Ir⁶⁹⁺ with a weaker or stronger exclusion principle

Ir⁶⁹⁺ (oxygen-like iridium) has 8 electrons and a fixed nucleus, with H = Σᵢ(−½∇ᵢ² − 77/rᵢ) + W (continuum, nonrelativistic, atomic units), where W sums 1/rᵢⱼ over 28 pairs. Suppose that the electrons were fermions with g spin states: g = 2 is the real case, and g = 8 has the same lowest energy as bosons. Bound the lowest energy E(g) for g = 1, 2, 5, 6 and 8.

Bounds on energies and on their ratios are rounded outwards (lower ones down, upper ones up). Gaps and percentages come from the printed numbers.

Without W, shell n holds gn² particles at −2964.5/n²:

g | shell populations | Σ 1/(2n²) | E(g) ≥
1 | 1, 4, 3 | 7/6 | −6917.2
2 | 2, 6 | 7/4 | −10375.8
5 | 5, 3 | 23/8 | −17045.9
6 | 6, 2 | 13/4 | −19269.3
8 | 8 | 4 | −23716.0

Smearing the 8 electrons to Gaussians of width s lowers their repulsion, and their difference from a screening charge (charges q shaped like exp(−r²/a²)) has a positive Coulomb energy. Dropping that square gives Onsager's inequality W ≥ Σᵢu(rᵢ) − D, with u(r) = maxₛ[Σq erf(r/√(a² + s²))/r − 1/(√(2π)s)] and D = ΣΣqq′/√(π(a² + a′²)). That leaves independent electrons, whose lowest levels we add up. This holds for every g, with g(2l + 1) places in each level of −½∇² − 77/r + u.

For g = 1, (q, a) = (1.17, 0.027), (3.38, 0.064), (3.43, 0.17) gives D ≤ 281.62 and, per electron, the lower bounds 1s −2871.70, 2s −676.84, 2p³ −671.15, 3s −289.80, 3p² −287.33, so E(1) ≥ −6426.45 − 281.62 ≥ −6708.1. Hartree–Fock for 1s 2s 2p³ 3s 3p² gives E(1) ≤ −6669.6.

For g = 2, (q, a) = (1.51, 0.019), (3.04, 0.048), (3.44, 0.089) gives D ≤ 459.17 (the unrounded sum of self-energies near 47.9, 76.8, 53.0 and cross terms near 100, 64.4, 117) and, per electron, the lower bounds 1s² −2826.36, 2s² −659.50, 2p⁴ −650.02, so E(2) ≥ −9571.80 − 459.17 ≥ −10031.0. Hartree–Fock for 1s² 2s² 2p⁴ gives E(2) ≤ −9947.4.

For g = 5, (q, a) = (1.96, 0.012), (2.99, 0.025), (3, 0.08) gives D ≤ 756.50 and, per electron, the lower bounds 1s⁵ −2757.61, 2s³ −648.84, so E(5) ≥ −15734.57 − 756.50 ≥ −16491.1. Hartree–Fock for 1s⁵ 2s³ gives E(5) ≤ −16303.8.

For g = 6, (q, a) = (2.37, 0.012), (3.37, 0.024), (2.21, 0.076) gives D ≤ 919.28 and, per electron, the lower bounds 1s⁶ −2730.20, 2s² −644.04, so E(6) ≥ −17669.28 − 919.28 ≥ −18588.6. Hartree–Fock for 1s⁶ 2s² gives E(6) ≤ −18359.3.

For g = 8, (q, a) = (1.4, 0.0095), (4.07, 0.017), (2.52, 0.032) gives D ≤ 1319.01 (the unrounded sum of self-energies near 82.3, 389, 79.2 and cross terms near 330, 119, 319) and, per electron, the lower bounds 1s⁸ −2674.51, so E(8) ≥ −21396.08 − 1319.01 ≥ −22715.1. Hartree–Fock for 1s⁸ gives E(8) ≤ −22390.2. By hand, 8 copies of exp(−ζr) with ζ = 77 − 5 × 7/16 = 74.8125 give −8ζ²/2 ≤ −22387.6.

Each gap, split by evaluating the steps in the determinant, against its exchange and self-interaction energy X (uncertified):

g | gap | gap/upper bound's size | smearing loss | dropped square | the rest | X | gap/X
1 | 38.5 | 0.58% | 15.7 | 22.6 | 0.2 | 81.2 | 0.47
2 | 83.6 | 0.84% | 41.2 | 41.9 | 0.5 | 106 | 0.79
5 | 187.3 | 1.1% | 94.4 | 92.1 | 0.8 | 139 | 1.3
6 | 229.3 | 1.2% | 114.1 | 114.2 | 1.0 | 155 | 1.5
8 | 324.9 | 1.5% | 158.2 | 165.4 | 1.3 | 186 | 1.7

Thomas–Fermi theory would make E proportional to g^(2/3), which ratios of the bounds can test.

g | (g/2)^(2/3) | E(g)/E(2), certified | that scaling is
1 | 0.630 | 0.664 to 0.675 | too small
5 | 1.842 | 1.625 to 1.658 | too large
6 | 2.080 | 1.830 to 1.869 | too large
8 | 2.520 | 2.232 to 2.284 | too large

So the exclusion principle costs Ir⁶⁹⁺ between 12359.2 and 12767.7 hartree.